A lower bound from overlapping impurity models for a C₁₄H₁₄ dication with one hexagon in the Hubbard model

The neutral parent is C₁₄H₁₄, with the SMILES [CH2]c1cc([CH2])cc(C(=C)C(=C)C=C)c1. Its 14 carbons, numbered in that order, have one π orbital each, and the 14 bonds are 1–2–3–4–5, 6–7–8–9, 10–11, 12–13, 2–14, 4–6, 7–14, 8–10 and 10–12. The Hamiltonian is H = −t Σ hᵢⱼ + U Σ nᵢ↑nᵢ↓, where hᵢⱼ = Σσ (c†ᵢσ cⱼσ + h.c.) hops along a bond. Here t = 1 and U = 2, so energies are in units of t.

We bound E₀, the lowest energy of this finite lattice model with 12 π electrons, by writing H as small impurity models plus free electrons.

Bounds are rounded outwards (lower ones down, upper ones up). Gaps and their percentages come from the printed numbers.

The Hückel levels are ±2.326, ±1.960, ±1.414, ±1.366, ±0.797, ±0.493 and 0 (twice), so 12 free electrons close a shell below a gap of 0.493. The best determinant found, with Sᶻ = 1, gives −11.424 and a matrix-product state of bond dimension 320 gives E₀ ≤ −12.331. The difference, 0.907, serves as the correlation energy.

Let P be the spin-summed density matrix of free electrons at a temperature τ. For τ = 0.2, the best of seven tried for single atoms, the chemical potential is −0.31 and the occupations, each rounded from its full value, are over 1.99 (×2), 1.99 (×2), 1.84, 1.43, 0.35 (×2), 0.04, 0.01 and under 0.01 (×4). In P, atom i is tied to just one other orbital, its bath fᵢ ∝ Σ Pᵢⱼcⱼ over j ≠ i. Since 2n↑n↓ = (n − 1)² + (n − 1), we take from H, for each atom, the two-orbital piece (nᵢ − 1)² − vΣσ(c†ᵢσfᵢσ + h.c.) + a(nᵢ − 1) + b(Σσ f†ᵢσfᵢσ − 1), with fᵢ normalized. What remains has no interaction, and the lowest energies of all the parts add up to a lower bound, although the fᵢ overlap. A piece's lowest energy is taken over all electron numbers. Below, fᵢ is row i of 100P, rounded and without its smallest entries, for the first of the equivalent atoms; v, a and b are tuned; and the slack is the piece's mean in the symmetry-averaged trial state less its bound.

atoms | fᵢ ∝ | v | a | b | energy ≥ | slack
1, 5 | 62c₂ + 21c₃ + 17c₁₄ − 15c₆ − 10c₇ − 8c₄ − 6c₅ + 4c₉ | 0.25 | 0.52 | −0.27 | −0.3043 | 0.063
2, 4 | 62c₁ + 54c₃ + 52c₁₄ − 19c₆ − 8c₅ − 4c₈ | 0.82 | 1.04 | 0.56 | −1.2515 | 0.033
3 | 54c₂ + 54c₄ + 21c₁ + 21c₅ − 21c₇ + 9c₉ + 3c₁₀ + 3c₁₁ | 0.23 | 0.49 | −0.09 | −0.2232 | 0.102
6, 14 | 60c₇ + 52c₄ − 19c₂ + 17c₅ − 17c₉ − 15c₁ + 14c₁₄ − 7c₁₀ − 4c₁₁ + 4c₁₃ + 3c₈ | 0.28 | 0.42 | −0.07 | −0.2855 | 0.092
7 | 60c₆ + 60c₁₄ + 40c₈ − 21c₃ − 10c₁ − 10c₅ − 9c₁₁ + 4c₉ − 4c₁₂ | 0.64 | 0.88 | 0.5 | −0.9012 | 0.042
8 | 74c₉ + 41c₁₀ + 40c₇ − 12c₁₃ + 7c₁₁ − 4c₂ − 4c₄ + 3c₆ + 3c₁₄ | 0.54 | 0.67 | 0.42 | −0.7025 | 0.076
9 | 74c₈ − 21c₁₁ − 17c₆ − 17c₁₄ − 12c₁₂ + 9c₃ − 8c₁₃ + 7c₁₀ + 4c₁ + 4c₅ + 4c₇ | 0.2 | 0.53 | 0.1 | −0.1632 | 0.094
10 | 72c₁₁ + 45c₁₂ + 41c₈ − 7c₆ + 7c₉ + 7c₁₃ − 7c₁₄ + 3c₃ | 0.55 | 0.47 | 0.25 | −0.7167 | 0.076
11 | 72c₁₀ − 26c₁₃ − 21c₉ − 9c₇ + 7c₈ + 7c₁₂ − 4c₆ − 4c₁₄ + 3c₃ | 0.19 | 0.5 | 0.09 | −0.1459 | 0.101
12 | 83c₁₃ + 45c₁₀ − 12c₉ + 7c₁₁ − 4c₇ | 0.58 | 0.44 | 0.27 | −0.7682 | 0.045
13 | 83c₁₂ − 26c₁₁ − 12c₈ − 8c₉ + 7c₁₀ + 4c₆ + 4c₁₄ | 0.29 | 0.48 | 0.18 | −0.2846 | 0.065

The 14 pieces add up to at least −7.5881. H's one-body matrix less theirs has eigenvalues e = −2.154, −1.677, −1.147, −0.921, −0.699, −0.693, −0.688, −0.685, −0.680, −0.657, −0.602, −0.490, 0.110 and 0.402, and the remainder is Σ e(n − 1) over those orbitals, plus (U/2)(12 − 14) = −2. With 12 electrons Σ e(n − 1) is at least −4.002, so E₀ ≥ −2 − 4.002 − 7.5881 = −13.5901. The 14 pieces' slacks add up to 0.977, which is 78% of the 1.2591 between this and the upper bound. The pieces take so much hopping that the gap at the Fermi level shrinks from 0.493 to almost nothing in the remainder.

With P unrounded, τ sets how far the baths reach. A piece can also be a bond with its baths (orthogonalized to it and each other), any one-body terms and tuned shares of U. Each bound is found and verified in about 0.2 s for atoms and 0.9 s for bonds, and gaps are shares of the correlation energy.

τ | neighbours' share of Σ Pᵢⱼ², i ≠ j | E₀ ≥ from 14 atoms | gap | E₀ ≥ from 14 bonds | gap
0.1 | 84% | −13.579 | 138% | −12.808 | 53%
0.2 | 89% | −13.555 | 135% | −12.817 | 54%
0.3 | 92% | −13.607 | 141% | −12.818 | 54%
0.5 | 95% | −13.654 | 146% | −12.828 | 55%
0.7 | 97% | −13.722 | 153% | −12.849 | 57%
1 | 99% | −13.826 | 165% | −12.877 | 60%
2 | 99.8% | −13.961 | 180% | −12.961 | 69%

At τ = 0.1, the 19 connected triples with their baths (up to six orbitals, 45 s) give E₀ ≥ −12.546, a gap of 24%. Without baths, the bounds and gaps are −16.716 (483%) for atoms, −14.941 (288%) for bonds, −14.013 (185%) for triples and −13.064 (81%) for connected sets of four. At best, −12.546 ≤ E₀ ≤ −12.331. At other U, the best of those temperatures give:

U | best determinant | E₀ ≤ | τ | E₀ ≥ from atoms | gap | τ | E₀ ≥ from bonds | gap
0.5 | −15.356 | −15.419 | 0.1 | −15.540 | 192% | 0.1 | −15.453 | 54%
1 | −14.007 | −14.260 | 0.1 | −14.651 | 155% | 0.1 | −14.379 | 47%
4 | −8.043 | −9.794 | 0.7 | −12.147 | 134% | 1 | −10.820 | 59%
8 | −5.504 | −7.480 | 1 | −10.858 | 171% | 1 | −8.966 | 75%